The third electron miniband of a CdZnSe/ZnSe superlattice with seven layers in 21.5 nm

At zero in-plane momentum, an electron's envelope u(z) has H = −(d/dz) p (d/dz) + V, with p = (38.1/m) meV nm² for a relative mass m. These model layers repeat without end:

layer | material | d (nm) | V (meV) | m
1 | ZnSe | 2 | 250 | 0.16
2 | Cd0.3Zn0.7Se | 5 | 0 | 0.14
3 | Cd0.15Zn0.85Se | 2 | 120 | 0.15
4 | ZnSe | 0.5 | 250 | 0.16
5 | Cd0.3Zn0.7Se | 6 | 0 | 0.14
6 | ZnSe | 1 | 250 | 0.16
7 | Cd0.3Zn0.7Se | 5 | 0 | 0.14

Enclose miniband 3 for all Bloch vectors, in meV.

All bounds are rounded outwards (lower ones down, upper ones up). Widths, gaps and percentages come from the printed bounds.

A free (Neumann) cut lets u jump, so it can only lower the levels. A hard (Dirichlet) one forces u = 0, and can only raise them. Neither leaves any dependence on the Bloch vector. Cutting all seven interfaces leaves boxes with levels V + p(jπ/d)², from j = 0 if free and j = 1 if hard. Here p ≈ 238.125, 272.14, 254.0, 238.125, 272.14, 238.125, 272.14 and pπ²/d² ≈ 587.5, 107.4, 626.7, 9401, 74.61, 2350, 107.4. Rounded outwards, the free levels start 0, 0, 0, 74 and the hard ones 75, 108, 108, 299.

Cutting through the middles of layers 1, 4 and 6 leaves three wells.

between layers | lowest free levels ≥ | lowest hard levels ≤
1 and 4 | 39.4, 137.8 | 50.1, 192.6
4 and 6 | 19.8, 105.4 | 58.1, 232.3
6 and 1 | 36.1, 153.8 | 65.9, 263.2

Sorted, these put miniband 3 in [39.4, 65.9] and miniband 4 above 105.4, which proves a gap between them.

Each level is certified by a count. A layer's solution with end values u and w gives ⟨H − E⟩ = a(u² + w²) − 2buw, where q = √(|E − V|/p), a = pq cot qd and b = pq/sin qd (hyperbolic if E < V). Adding these forms gives an exact Schur complement, a cyclic matrix in which neighbouring interfaces couple by −b (the last by +b if u is antiperiodic). So the levels below E number Σ ⌊qd/π⌋, over layers with E > V, plus that matrix's negative pivots (Wittrick–Williams).

By Floquet theory the bottom of miniband 3 is the third periodic level. At E = 52.8, with p and q unrounded in the later columns:

layer | E − V | q | qd | a | b
1 | −197.2 | 0.9100 | 1.820 | 228.38 | 72.11
2 | 52.8 | 0.4405 | 2.202 | −87.69 | 148.52
3 | −67.2 | 0.5144 | 1.029 | 168.93 | 107.09
4 | −197.2 | 0.9100 | 0.455 | 508.67 | 460.21
5 | 52.8 | 0.4405 | 2.643 | −220.07 | 250.60
6 | −197.2 | 0.9100 | 0.910 | 300.49 | 208.18
7 | 52.8 | 0.4405 | 2.202 | −87.69 | 148.52

From the interface before layer 1, the diagonal is 140.69, 140.69, 81.24, 677.60, 288.60, 80.42, 212.80 and the corner entry −148.52. These rounded entries have pivots 141, 104, −131, 765, 11.7, −5287, 2.0, of the same signs as the exact ones, so the count is 0 + 2 = 2 and the bottom is above 52.8.

The top of miniband 3 is the third antiperiodic level. At E = 57.2:

layer | E − V | q | qd | a | b
1 | −192.8 | 0.8998 | 1.800 | 226.31 | 72.86
2 | 57.2 | 0.4585 | 2.292 | −109.76 | 166.17
3 | −62.8 | 0.4972 | 0.994 | 166.34 | 108.25
4 | −192.8 | 0.8998 | 0.450 | 507.96 | 460.55
5 | 57.2 | 0.4585 | 2.751 | −302.80 | 327.50
6 | −192.8 | 0.8998 | 0.900 | 299.17 | 208.79
7 | 57.2 | 0.4585 | 2.292 | −109.76 | 166.17

From the interface before layer 1, the diagonal is 116.55, 116.55, 56.58, 674.30, 205.16, −3.63, 189.41 and the corner entry 166.17. These rounded entries have pivots 117, 71.0, −332, 710, −93.8, 1140, −3.0, of the same signs as the exact ones, so the count is 0 + 3 = 3 and the top is below 57.2.

Bisecting on the same count gives the levels for each choice of cut:

cut at | bottom ≥ | top ≤ | excess over the last row's width | time
every interface | 0 | 108 | 2435% | –
every barrier | 39.4 | 65.9 | 522% | 0.5 s
middle of layer 1 only | 50.81 | 57.92 | 67% | 0.1 s on average
middle of layer 2 only | 47.5 | 122.4 | 1658% | –
middle of layer 3 only | 52.73 | 58.04 | 25% | –
middle of layer 4 only | 51.22 | 59.86 | 103% | –
middle of layer 5 only | 47.3 | 125.8 | 1743% | –
middle of layer 6 only | 46.5 | 61.4 | 250% | –
middle of layer 7 only | 52.2 | 125.4 | 1618% | –
no cut | 52.87 | 57.13 | – | 90 ms

The free cut in layer 6 loses about 6.4 at the bottom. Adding γu² just after it and subtracting γu² just before it changes nothing in the uncut crystal, but makes the bound 50.97 at γ = 180, 52.87 at γ = 350 and 50.72 at γ = 710 meV nm. These γ are chosen from the uncut crystal's edge state, as about half, once and twice its p(du/dz)/u ≈ 353 there.

With no cut, the bottom is also at most 52.88 and the top at least 57.12, so the width lies in [4.24, 4.26]. Miniband 2 ends in [46.13, 46.14], so the gap below lies in [6.73, 6.75]. Miniband 4 starts in [128.21, 128.22], so the gap above lies in [71.08, 71.10].